Do the charges −1, −1 and 1 bind at masses 1, 1 and 0.1?

In the 3D continuum (ħ = 1), three particles with masses 1, 1 and 0.1 and charges −1, −1 and 1 have
H = p₁²/2 + p₂²/2 + 5p₃² + 1/r₁₂ − 1/r₁₃ − 1/r₂₃.
E is the bottom of the spectrum at zero total momentum, with no exchange symmetry imposed.

Final and intermediate bounds are rounded outwards (lower ones down, upper ones up), with their coefficients rounded in the safe direction and the limit on ε down. Percentages come from the printed numbers.

1. The threshold. The atom 13 has reduced mass 1/11 and energy −1/22, so binding means E < −1/22 ≈ −0.045455.

2. One exponential. Any state's mean energy bounds E from above. Put r₁₂ = x + y, r₁₃ = x + z, r₂₃ = y + z, with volume r₁₂r₁₃r₂₃ dx dy dz. For the weight exp(−αx − βy − γz), let Π = αβγ. In units of 1/Π³, the overlap (the integral of 1) is 2(α + β + γ)(αβ + αγ + βγ) − 4Π, and the integral of 1/r₁₂ is 2α²β² + (α + β + γ)Π. By parts, ψ = e^(−F) has ⟨p²⟩ = ⟨∇²F⟩/2. Between two exponentials with exponents a, b and a′, b′ at a particle, its p² gives (a + b)(a′ + b′) − (ab′ + a′b)(1 − cos θ), with θ the angle there, and the integral of 1 − cos θ₁ is 4α²(β + γ). Take ψ = exp(−r₁₂/2 − 13r₁₃/2).
ψ² has (α, β, γ) = (14, 1, 13), Π = 182 and overlap 2·28·209 − 4·182 = 10976. 1/r₁₂ gives 2·14² + 5096 = 5488, 1/r₁₃ gives 2·182² + 5096 = 71344 and 1/r₂₃ gives 2·13² + 5096 = 5434.
Then p₁² gives (1/2)·5488 + (13/2)·71344 = 466480, p₂² gives (1/2)·5488 = 2744 and p₃² gives (13/2)·71344 = 463736. The kinetic energy is (1/2)·466480 + (1/2)·2744 + 5·463736 = 2553292 and the net attraction is −5488 + 71344 + 5434 = 71290.
Multiplying the exponents by λ gives ⟨H⟩ ≤ 232.625λ² − 6.49508λ. At λ ≈ 0.01396, E ≤ −6.49508²/(4·232.625) ≤ −0.045336. That is 0.26% above −1/22.

3. Two exponentials. Take ψ = φ + χ, with φ = exp(−r₁₂ − 9r₁₃ − 2r₂₃) and χ = exp(−r₁₂ − 2r₁₃ − 9r₂₃).
φ² has (α, β, γ) = (20, 6, 22), Π = 2640 and overlap 2·48·692 − 4·2640 = 55872. 1/r₁₂ gives 2·120² + 126720 = 155520, 1/r₁₃ gives 2·440² + 126720 = 513920 and 1/r₂₃ gives 2·132² + 126720 = 161568.
Then p₁² gives 155520 + 9·513920 = 4780800, p₂² gives 155520 + 2·161568 = 478656 and p₃² gives 9·513920 + 2·161568 = 4948416. The kinetic energy is (1/2)·4780800 + (1/2)·478656 + 5·4948416 = 27371808 and the net attraction is −155520 + 513920 + 161568 = 519968.
φχ has (α, β, γ) = (13, 13, 22), Π = 3718 and overlap 2·48·741 − 4·3718 = 56264. 1/r₁₂ gives 2·169² + 178464 = 235586, 1/r₁₃ gives 2·286² + 178464 = 342056 and 1/r₂₃ gives 2·286² + 178464 = 342056. The three 1 − cos θ give 23660, 23660 and 50336.
Then p₁² gives 30·56264 − 11·23660 = 1427660, p₂² gives 30·56264 − 11·23660 = 1427660 and p₃² gives 121·56264 − 85·50336 = 2529384. The kinetic energy is (1/2)·1427660 + (1/2)·1427660 + 5·2529384 = 14074580 and the net attraction is −235586 + 342056 + 342056 = 448526.
χ² mirrors φ², so φχ counts with the relative weight (120/169)³ ≈ 0.3580005. The sums are about 76014.54 for the norm, 32410510 for the kinetic energy and 680540.5 for the attraction.
Multiplying the exponents by λ gives ⟨H⟩ ≤ 426.373λ² − 8.95276λ. At λ ≈ 0.01050, E ≤ −8.95276²/(4·426.373) ≤ −0.046996.

Result: E ≤ −0.046996. The system is bound by at least 0.046996 − 1/22 ≥ 0.001541, or about 3.4% of the atom's binding energy, which step 2's state missed. A large basis gives −0.050158 (uncertified), so the proof finds about 33% of the binding.
Step 3's state has ⟨1/r₁₂⟩ ≤ 0.0332, ⟨1/r₁₃⟩ ≈ 0.0636 and ⟨1/r₂₃⟩ ≈ 0.0636. So it stays below −1/22 while the coefficient of 1/r₁₂ is under 1 + 0.001541/0.0332 ≥ 1.046. Its symmetry also makes ⟨H⟩ the same for the inverse masses 1 ± ε, whose threshold is −(1/2)/(11 − ε). Since 11 − (1/2)/0.046996 > 0.36, those bind for all ε ≤ 0.36.

Second case. Three particles with masses 1, 1 and 0.1 and charges −1, −0.95 and 1 have
H = p₁²/2 + p₂²/2 + 5p₃² + 0.95/r₁₂ − 1/r₁₃ − 0.95/r₂₃.

1. The threshold. The atom 13 has reduced mass 1/11 and energy −1/22 and the atom 23 has reduced mass 1/11 and energy −361/8800, so binding means E < −1/22 ≈ −0.045455.

2. One exponential. Take ψ = exp(−r₁₂/2 − 13r₁₃/2).
ψ² has (α, β, γ) = (14, 1, 13), Π = 182 and overlap 2·28·209 − 4·182 = 10976. 1/r₁₂ gives 2·14² + 5096 = 5488, 1/r₁₃ gives 2·182² + 5096 = 71344 and 1/r₂₃ gives 2·13² + 5096 = 5434.
Then p₁² gives (1/2)·5488 + (13/2)·71344 = 466480, p₂² gives (1/2)·5488 = 2744 and p₃² gives (13/2)·71344 = 463736. The kinetic energy is (1/2)·466480 + (1/2)·2744 + 5·463736 = 2553292 and the net attraction is −0.95·5488 + 71344 + 0.95·5434 = 71292.7.
Multiplying the exponents by λ gives ⟨H⟩ ≤ 232.625λ² − 6.49532λ. At λ ≈ 0.01396, E ≤ −6.49532²/(4·232.625) ≤ −0.045340. That is 0.25% above −1/22.

3. Two exponentials. Take ψ = φ + 0.9χ, with φ = exp(−r₁₂ − 8r₁₃ − r₂₃) and χ = exp(−3r₁₃ − 8r₂₃).
φ² has (α, β, γ) = (18, 4, 18), Π = 1296 and overlap 2·40·468 − 4·1296 = 32256. 1/r₁₂ gives 2·72² + 51840 = 62208, 1/r₁₃ gives 2·324² + 51840 = 261792 and 1/r₂₃ gives 2·72² + 51840 = 62208.
Then p₁² gives 62208 + 8·261792 = 2156544, p₂² gives 62208 + 62208 = 124416 and p₃² gives 8·261792 + 62208 = 2156544. The kinetic energy is (1/2)·2156544 + (1/2)·124416 + 5·2156544 = 11923200 and the net attraction is −0.95·62208 + 261792 + 0.95·62208 = 261792.
φχ has (α, β, γ) = (12, 10, 20), Π = 2400 and overlap 2·42·560 − 4·2400 = 37440. 1/r₁₂ gives 2·120² + 100800 = 129600, 1/r₁₃ gives 2·240² + 100800 = 216000 and 1/r₂₃ gives 2·200² + 100800 = 180800. The three 1 − cos θ give 17280, 12800 and 35200.
Then p₁² gives 27·37440 − 3·17280 = 959040, p₂² gives 16·37440 − 8·12800 = 496640 and p₃² gives 99·37440 − 67·35200 = 1348160. The kinetic energy is (1/2)·959040 + (1/2)·496640 + 5·1348160 = 7468640 and the net attraction is −0.95·129600 + 216000 + 0.95·180800 = 264640.
χ² has (α, β, γ) = (6, 16, 22), Π = 2112 and overlap 2·44·580 − 4·2112 = 42592. 1/r₁₂ gives 2·96² + 92928 = 111360, 1/r₁₃ gives 2·132² + 92928 = 127776 and 1/r₂₃ gives 2·352² + 92928 = 340736.
Then p₁² gives 3·127776 = 383328, p₂² gives 8·340736 = 2725888 and p₃² gives 3·127776 + 8·340736 = 3109216. The kinetic energy is (1/2)·383328 + (1/2)·2725888 + 5·3109216 = 17100688 and the net attraction is −0.95·111360 + 127776 + 0.95·340736 = 345683.2.
Relative to φ², the other two have the weights 1.8·(27/50)³ = 0.2834352 and 0.81·(27/44)³ ≈ 0.1871623. The sums are about 50839.4 for the norm, 17240700 for the kinetic energy and 401499 for the attraction.
Multiplying the exponents by λ gives ⟨H⟩ ≤ 339.121λ² − 7.89739λ. At λ ≈ 0.01164, E ≤ −7.89739²/(4·339.121) ≤ −0.045978.

Result: E ≤ −0.045978. The system is bound by at least 0.045978 − 1/22 ≥ 0.000523, or about 1.2% of the atom's binding energy, which step 2's state missed. A large basis gives −0.048720 (uncertified), so the proof finds about 16% of the binding.
Step 3's state has ⟨1/r₁₂⟩ ≤ 0.0275, ⟨1/r₁₃⟩ ≈ 0.0794 and ⟨1/r₂₃⟩ ≈ 0.0406. So it stays below −1/22 while the coefficient of 1/r₁₂ is under 0.95 + 0.000523/0.0275 ≥ 0.969.